Casimir bounds for Cr₁₃ as an elongated hexagonal pyramid

All 13 sites are Cr³⁺ (s = 3/2). H = Σ J Sᵢ·Sⱼ over 24 bonds (model values, cm⁻¹):
J = 8 on 1–7, 1–13, 2–8, 2–13, 3–9, 3–13, 4–10, 4–13, 5–11, 5–13, 6–12, 6–13
J = 4 on 1–2, 1–6, 2–3, 3–4, 4–5, 5–6, 7–8, 7–12, 8–9, 9–10, 10–11, 11–12
Bound E₀, the lowest of its 6.7×10⁷ energies, by splitting H into solvable pieces.

Bounds, including those in the coupled state's steps, are rounded outwards (lower ones down, upper ones up). Gaps, the slack and its shares come from the printed numbers.

If H is a sum of pieces, E₀ is at least the sum of their lowest eigenvalues. S(A) sums the spins on the sites A, so S(A)² = Σ s(s+1) + 2Σ Sᵢ·Sⱼ. Two such spins of sizes a and b, coupled to c (written a ⊗ b → c), have S(A)·S(B) = [c(c+1) − a(a+1) − b(b+1)]/2. Images are under the 12 symmetries generated by (2 6)(3 5)(8 12)(9 11) and (1 2 3 4 5 6)(7 8 9 10 11 12).

Minimizing each bond, E₀ ≥ −12×4×(3/2)×(3/2 + 1) − 12×8×(3/2)×(3/2 + 1) = −540. That would need S₁₃·S(1…6) = −6×3.75 = −22.5, below its minimum −15.

A star is a site with some of its neighbours. A linear program shares the couplings among stars:
  2 S₁₃·S(1…6) ≥ −2×(3/2)×(9 + 1) = −30
  2 S₁·S(2,6,7,13) ≥ −2×(3/2)×(6 + 1) = −21 [6 images]
  2 S₇·S(1,8,12) ≥ −2×(3/2)×(9/2 + 1) = −16.5 [6 images]
  4 S₁·S(7,13) ≥ −4×(3/2)×(3 + 1) = −24; likewise S₂·S(8,13), S₃·S(9,13), S₄·S(10,13), S₅·S(11,13) and S₆·S(12,13)
Pairs in several pieces get their full J: 2×2 = 4 on 1–2, 7–8; 4 + 2×2 = 8 on 1–7, 1–13 (and pairs equivalent by symmetry). So E₀ ≥ −30 − 6×21 − 6×16.5 − 6×24 = −399. No weights do better: ⟨Sᵢ·Sⱼ⟩ = −2.25 on 1–2, 1–6, 2–3, 3–4, 4–5, 5–6; −3.5 on 1–7, 2–8, 3–9, 4–10, 5–11, 6–12; −2.5 on 1–13, 2–13, 3–13, 4–13, 5–13, 6–13; −2.375 on 7–8, 7–12, 8–9, 9–10, 10–11, 11–12 obeys all such inequalities at this energy. But it makes S(1,2,13)² = 11.25 + 2×(−2.25 − 2×2.5) = −3.25, below its minimum 0.75.

Adding triangles:
  2 S₇·S(1,8,12) ≥ −2×(3/2)×(9/2 + 1) = −16.5 [6 images]
  2 S(1,2,13)² ≥ 2×(1/2)×(3/2) = 1.5; likewise S(1,6,13)², S(2,3,13)², S(3,4,13)², S(4,5,13)² and S(5,6,13)²
  6 S₁·S₇ ≥ −6×(3/2)×(3/2 + 1) = −22.5; likewise S₂·S₈, S₃·S₉, S₄·S₁₀, S₅·S₁₁ and S₆·S₁₂
Pairs in several pieces get their full J: 6 + 2 = 8 on 1–7; 2×4 = 8 on 1–13; 2×2 = 4 on 7–8 (and pairs equivalent by symmetry). Subtract the squares' s(s+1) terms, 36×3.75 = 135. So E₀ ≥ −6×16.5 + 6×1.5 − 6×22.5 − 135 = −360. Bicliques such as S(1,3)·S(2,13) gain nothing.

S(A)², S(B)² and S(A)·S(B) commute, so mixed pieces are solvable too, bonded or not:
  (9/5) S₁₃·S(1…6) + (3/10) S(1…6)² is least at 3/2 ⊗ 4 → 5/2: (9/5)×(−15/2) + (3/10)×20 = −15/2
  −(7/20) S₇·S(2,6,8,9,13) + (3/40) S(2,6,8,9,13)² is least at 3/2 ⊗ 7/2 → 5: −(7/20)×(21/4) + (3/40)×(63/4) = −21/32 [12 images]
  −(3/20) S(1,7)·S(2,3,4) + (7/40) S(1,7)² + (1/40) S(2,3,4)² is least at 0 ⊗ 1/2 → 1/2: −(3/20)×0 + (7/40)×0 + (1/40)×(3/4) = 3/160 [12 images]
  −(1/4) S(1,13)·S(3,8,9) + (3/40) S(1,13)² + (1/8) S(3,8,9)² is least at 0 ⊗ 1/2 → 1/2: −(1/4)×0 + (3/40)×0 + (1/8)×(3/4) = 3/32 [12 images]
  −(7/20) S₇·S(2,6,8,13) + (1/8) S(2,6,8,13)² is least at 3/2 ⊗ 2 → 7/2: −(7/20)×3 + (1/8)×6 = −3/10 [12 images]
  (7/4) S₁·S(2,7,13) + (13/40) S(2,7,13)² is least at 3/2 ⊗ 7/2 → 2: (7/4)×(−27/4) + (13/40)×(63/4) = −1071/160 [12 images]
  (23/10) S₇·S(1,8,12) + (3/8) S(1,8,12)² is least at 3/2 ⊗ 9/2 → 3: (23/10)×(−33/4) + (3/8)×(99/4) = −1551/160 [6 images]
  −(7/10) S₁·S₃ ≥ −(7/10)×(3/2)×(3/2) = −63/40; likewise S₁·S₅, S₂·S₄, S₂·S₆, S₃·S₅ and S₄·S₆
  (1/5) S₁·S₇ ≥ −(1/5)×(3/2)×(3/2 + 1) = −3/4; likewise S₂·S₈, S₃·S₉, S₄·S₁₀, S₅·S₁₁ and S₆·S₁₂
  −(1/20) S₇·S₉ ≥ −(1/20)×(3/2)×(3/2) = −9/80; likewise S₇·S₁₁, S₈·S₁₀, S₈·S₁₂, S₉·S₁₁ and S₁₀·S₁₂
Pairs in several pieces get their full J: 2×7/4 + 3/5 + 4×1/20 − 2×3/20 = 4 on 1–2; 3/5 + 2×1/4 + 2×3/20 + 2×1/20 − 2×3/20 − 2×1/4 − 7/10 = 0 on 1–3; 3/5 − 4×3/20 = 0 on 1–4; 23/10 + 2×7/4 + 2×7/20 + 4×1/4 + 1/5 + 2×3/20 = 8 on 1–7; 3/4 + 13/20 + 1/4 + 3/20 − 3/20 − 1/4 − 4×7/20 = 0 on 1–8; 1/4 + 3/20 − 3/20 − 1/4 = 0 on 1–9; 2×3/20 − 2×3/20 = 0 on 1–10; 9/5 + 2×7/4 + 2×13/20 + 4×1/4 + 6×3/20 − 2×1/4 = 8 on 1–13; 2×23/10 + 2×1/4 + 2×3/20 − 4×7/20 = 4 on 7–8; 3/4 − 1/20 − 2×7/20 = 0 on 7–9; 2×13/20 + 2×1/4 + 4×3/20 − 4×1/4 − 4×7/20 = 0 on 7–13 (and pairs equivalent by symmetry). Subtract the squares' s(s+1) terms, (843/20)×(15/4) = 2529/16. So E₀ ≥ −15/2 − 12×21/32 + 12×3/160 + 12×3/32 − 12×3/10 − 12×1071/160 − 6×1551/160 − 6×63/40 − 6×3/4 − 6×9/80 − 2529/16 = −1644/5.

Any state's mean energy bounds E₀ from above. A collinear state with 2, 4, 6, 7, 9, 11 down frustrates 1–13, 3–13, 5–13 and gives −9×18 − 12×9 + 3×18 = −216. In a coupled state Sᵢ acts as gᵢS(A) (projection theorem), with g = 1 at first. Joining A to B adds the energy K times the product S(A)·S(B), where K = Σ J gᵢgⱼ over the bonds between them:
  Align S(1,8,12) to 9/2: g = 1/3.
  Align S(2,4,6) to 9/2: g = 1/3.
  Align S(5,10) to 3: g = 1/2.
  S(1,8,12) with S₇, 9/2 ⊗ 3/2 → 3: product (12 − 24.75 − 3.75)/2 = −8.25, K = 8×(1/3) + 2×4×(1/3) = 16/3, energy −44; g scales by (24.75 − 8.25)/12 = 11/8 and −3/8.
  S(1,7,8,12) with S(5,10), 3 ⊗ 3 → 6: product (42 − 12 − 12)/2 = 9, K = 0, energy 0; g scales by 1/2 and 1/2.
  S(2,4,6) with S₁₃, 9/2 ⊗ 3/2 → 4: product (20 − 24.75 − 3.75)/2 = −4.25, K = 3×8×(1/3) = 8, energy −34; g scales by (24.75 − 4.25)/20 = 41/40 and −1/40.
  S(1,5,7,8,10,12) with S₁₁, 6 ⊗ 3/2 → 9/2: product (24.75 − 42 − 3.75)/2 = −10.5, K = 8×(1/4) + 4×(1/4) + 4×(11/48) = 47/12, energy −41.125; g scales by (42 − 10.5)/24.75 = 14/11 and −3/11.
  S(2,4,6,13) with S₉, 4 ⊗ 3/2 → 11/2: product (35.75 − 20 − 3.75)/2 = 6, K = 0, energy 0; g scales by (20 + 6)/35.75 = 8/11 and 3/11.
  S(1,5,7,8,10,11,12) with S₃, 9/2 ⊗ 3/2 → 6: product (42 − 24.75 − 3.75)/2 = 6.75, K = 0, energy 0; g scales by (24.75 + 6.75)/42 = 3/4 and 1/4.
  S(1,3,5,7,8,10,11,12) with S(2,4,6,9,13), 6 ⊗ 11/2 → 1/2: product (0.75 − 42 − 35.75)/2 = −38.5, K > 3.6918, energy < −142.13.
So E₀ ≤ −44 − 34 − 41.125 − 142.13 < −261.25, with S = 1/2.

method | certified E₀ | relative gap to −288.17
24 bonds | ≥ −540.00 | 87%
+ 147 stars | ≥ −399.00 | 38%
+ 6 triangles | ≥ −360.00 | 25%
+ 12 bicliques | ≥ −360.00 | 25%
85 pieces as above | ≥ −328.80 | 14%
best mixed pieces found on pairs, ≤ 6 connected sites, stars or bicliques (0.1 s) | ≥ −325.64 | 13%
SDP, ⟨O†O⟩ ≥ 0 for O linear in the spins (12 moments, <0.1 s) | ≥ −393.39 | 37%
SDP, O quadratic (322 moments, 0.4 s) | ≥ −293.47 | 1.8%
collinear | ≤ −216.00 | 25%
coupled | ≤ −261.25 | 9.3%
matrix-product state (80 multiplets kept, S = 1/2, 3 s) | ≤ −288.17 | 0

Uncertified ⟨Sᵢ·Sⱼ⟩, averaged over images, in the matrix-product state (coupled state in brackets): −1.65 (−2.26) on 1–2, −2.92 (−2.41) on 1–7, −1.10 (−0.63) on 1–13, −2.32 (−2.56) on 7–8. The last split's slack, −288.17 + 328.8 = 40.63, divides among its pieces by how far their means in that state (from unrounded correlations) exceed their minima:
piece | mean | minimum | share with images
1.75 S₁·S(2,7,13) + 0.325 S(2,7,13)² | −5.6 | −1071/160 | 32%
−0.25 S(1,13)·S(3,8,9) + 0.075 S(1,13)² + 0.125 S(3,8,9)² | 0.58 | 3/32 | 14%
−0.35 S₇·S(2,6,8,13) + 0.125 S(2,6,8,13)² | 0.14 | −0.3 | 13%
−0.15 S(1,7)·S(2,3,4) + 0.175 S(1,7)² + 0.025 S(2,3,4)² | 0.43 | 3/160 | 12%
−0.35 S₇·S(2,6,8,9,13) + 0.075 S(2,6,8,9,13)² | −0.31 | −21/32 | 10%
2.3 S₇·S(1,8,12) + 0.375 S(1,8,12)² | −9.10 | −1551/160 | 9%
−0.7 S₁·S₃ | −1.32 | −1.575 | 4%
0.2 S₁·S₇ | −0.58 | −0.75 | 3%
1.8 S₁₃·S(1…6) + 0.3 S(1…6)² | −6.5 | −7.5 | 2%
−0.05 S₇·S₉ | −0.09 | −0.1125 | <0.5%
Rounding makes the shares total 99%.